Sobolev-type inequalities for a sextic-plus-octic potential on the line

(a) A particle on the line has H = −d²/dx² + V with V = 2x⁸ + 4x⁶ (ħ²/2m = 1). E₀ is its lowest energy. Bound E₀ from below by integrals over the classically allowed region.
(b) As in (a), with V = 2x⁸ + 9x⁶.

Bounds are rounded outwards (lower ones down, upper ones up), and integrals are rounded up. Gaps and percentages come from the rounded numbers as printed.

(a) The ground state has no node, so work among even states. By symmetry all formulas are written for x > 0.

On the line, a well −v binds with energy at most κ², where κ^(2p − 1) = Cₚ∫vᵖ, C₁ = 1/2, C₂ = 3/16 and C₃ = 5/36 (Keller's sharp form of Sobolev's inequality). V increases, so with μ = V(R) it is at least μ − v, where v = μ − V on |x| < R and 0 elsewhere.

With x = Rs, μ − V = a(1 − s⁸) + b(1 − s⁶), where a = 2R⁸ and b = 4R⁶. With Iₚ = ∫vᵖ over (0, R), E₀ ≥ μ − (2CₚIₚ)^(2/(2p − 1)).

I₁ = R(8a/9 + 6b/7) = 16R⁹/9 + 24R⁷/7. At R = 0.8, with each term rounded up, that is at most 0.2387 + 0.7191 = 0.9578, so E₀ ≥ 2·0.8⁸ + 4·0.8⁶ − (0.9578)² > 0.466.

I₂ = R(128a²/153 + 512ab/315 + 72b²/91) = 512R¹⁷/153 + 4096R¹⁵/315 + 1152R¹³/91. At R = 0.95, with each term rounded up, that is at most 1.4 + 6.03 + 6.5 = 13.93, so E₀ ≥ 2·0.95⁸ + 4·0.95⁶ − ((3/8)·13.93)^(2/3) > 1.256.

I₃ = R(1024a³/1275 + 96512a²b/41055 + 448ab²/195 + 1296b³/1729) = 8192R²⁵/1275 + 1544192R²³/41055 + 14336R²¹/195 + 82944R¹⁹/1729. At R = 1, with each term rounded up, that is at most 6.5 + 37.7 + 73.6 + 48 = 165.8, so E₀ ≥ 2 + 4 − ((5/18)·165.8)^(2/5) > 1.372.

Upper bound. The mean energy of any trial state is at least E₀. The state ψ = e^(−ax²/2) has ⟨xⁿ⁺²⟩/⟨xⁿ⟩ = (n + 1)/(2a), and kinetic energy a/2. So ⟨H⟩ = a/2 + 105/(8a⁴) + 15/(2a³), which has a minimum near a = 2.99, and a = 3 gives E₀ ≤ 3/2 + 35/216 + 5/18 = 419/216 < 1.940.

A more flexible state does better. Take ψ = (1 + 3x²/2)φ with φ = e^(−9x²/4), so that ψ′/φ = −27x³/4 − 3x/2. Averaging over the normalized φ², ⟨xⁿ⁺²⟩/⟨xⁿ⟩ = (n + 1)/9, so ⟨x²⟩ = 1/9, ⟨x⁴⟩ = 1/27, ⟨x⁶⟩ = 5/243, ⟨x⁸⟩ = 35/2187, ⟨x¹⁰⟩ = 35/2187 and ⟨x¹²⟩ = 385/19683. Then
  norm = ⟨9x⁴/4 + 3x² + 1⟩ = 1/12 + 1/3 + 1 = 17/12
  kinetic = ⟨729x⁶/16 + 81x⁴/4 + 9x²/4⟩ = 15/16 + 3/4 + 1/4 = 31/16
  potential = ⟨9x¹²/2 + 15x¹⁰ + 14x⁸ + 4x⁶⟩ = 385/4374 + 175/729 + 490/2187 + 20/243 = 925/1458
and E₀ ≤ (31/16 + 925/1458)/(17/12) = 29999/16524 < 1.816.

So 1.372 ≤ E₀ ≤ 1.816, a gap of 25% of the zero-point energy. Numerically (uncertified) E₀ ≈ 1.7821. On the same scale the lower bounds 0.466, 1.256 and 1.372 miss it by 74%, 30% and 23%, and the upper bounds 1.940 and 1.816 by 8.9% and 1.9%.

(b) With x = Rs, μ − V = a(1 − s⁸) + b(1 − s⁶), where a = 2R⁸ and b = 9R⁶.

I₁ = R(8a/9 + 6b/7) = 16R⁹/9 + 54R⁷/7. At R = 0.7, with each term rounded up, that is at most 0.0718 + 0.6354 = 0.7072, so E₀ ≥ 2·0.7⁸ + 9·0.7⁶ − (0.7072)² > 0.674.

I₂ = R(128a²/153 + 512ab/315 + 72b²/91) = 512R¹⁷/153 + 1024R¹⁵/35 + 5832R¹³/91. At R = 0.9, with each term rounded up, that is at most 0.56 + 6.03 + 16.3 = 22.89, so E₀ ≥ 2·0.9⁸ + 9·0.9⁶ − ((3/8)·22.89)^(2/3) > 1.451.

I₃ = R(1024a³/1275 + 96512a²b/41055 + 448ab²/195 + 1296b³/1729) = 8192R²⁵/1275 + 1158144R²³/13685 + 24192R²¹/65 + 944784R¹⁹/1729. At R = 0.95, with each term rounded up, that is at most 1.8 + 26.1 + 126.8 + 206.2 = 360.9, so E₀ ≥ 2·0.95⁸ + 9·0.95⁶ − ((5/18)·360.9)^(2/5) > 1.626.

Upper bound. The state ψ = e^(−ax²/2) has ⟨xⁿ⁺²⟩/⟨xⁿ⟩ = (n + 1)/(2a), and kinetic energy a/2. So ⟨H⟩ = a/2 + 105/(8a⁴) + 135/(8a³), which has a minimum near a = 3.39, and a = 3 gives E₀ ≤ 3/2 + 35/216 + 5/8 = 247/108 < 2.288.

A more flexible state does better. Take ψ = (1 + 5x²/3)φ with φ = e^(−5x²/2), so that ψ′/φ = −25x³/3 − 5x/3. Averaging over the normalized φ², ⟨xⁿ⁺²⟩/⟨xⁿ⟩ = (n + 1)/10, so ⟨x²⟩ = 1/10, ⟨x⁴⟩ = 3/100, ⟨x⁶⟩ = 3/200, ⟨x⁸⟩ = 21/2000, ⟨x¹⁰⟩ = 189/20000 and ⟨x¹²⟩ = 2079/200000. Then
  norm = ⟨25x⁴/9 + 10x²/3 + 1⟩ = 1/12 + 1/3 + 1 = 17/12
  kinetic = ⟨625x⁶/9 + 250x⁴/9 + 25x²/9⟩ = 25/24 + 5/6 + 5/18 = 155/72
  potential = ⟨50x¹²/9 + 95x¹⁰/3 + 32x⁸ + 9x⁶⟩ = 231/4000 + 1197/4000 + 42/125 + 27/200 = 207/250
and E₀ ≤ (155/72 + 207/250)/(17/12) = 26827/12750 < 2.105.

So 1.626 ≤ E₀ ≤ 2.105, a gap of 23% of the zero-point energy. Numerically (uncertified) E₀ ≈ 2.0672. On the same scale the lower bounds 0.674, 1.451 and 1.626 miss it by 67%, 30% and 21%, and the upper bounds 2.288 and 2.105 by 11% and 1.8%.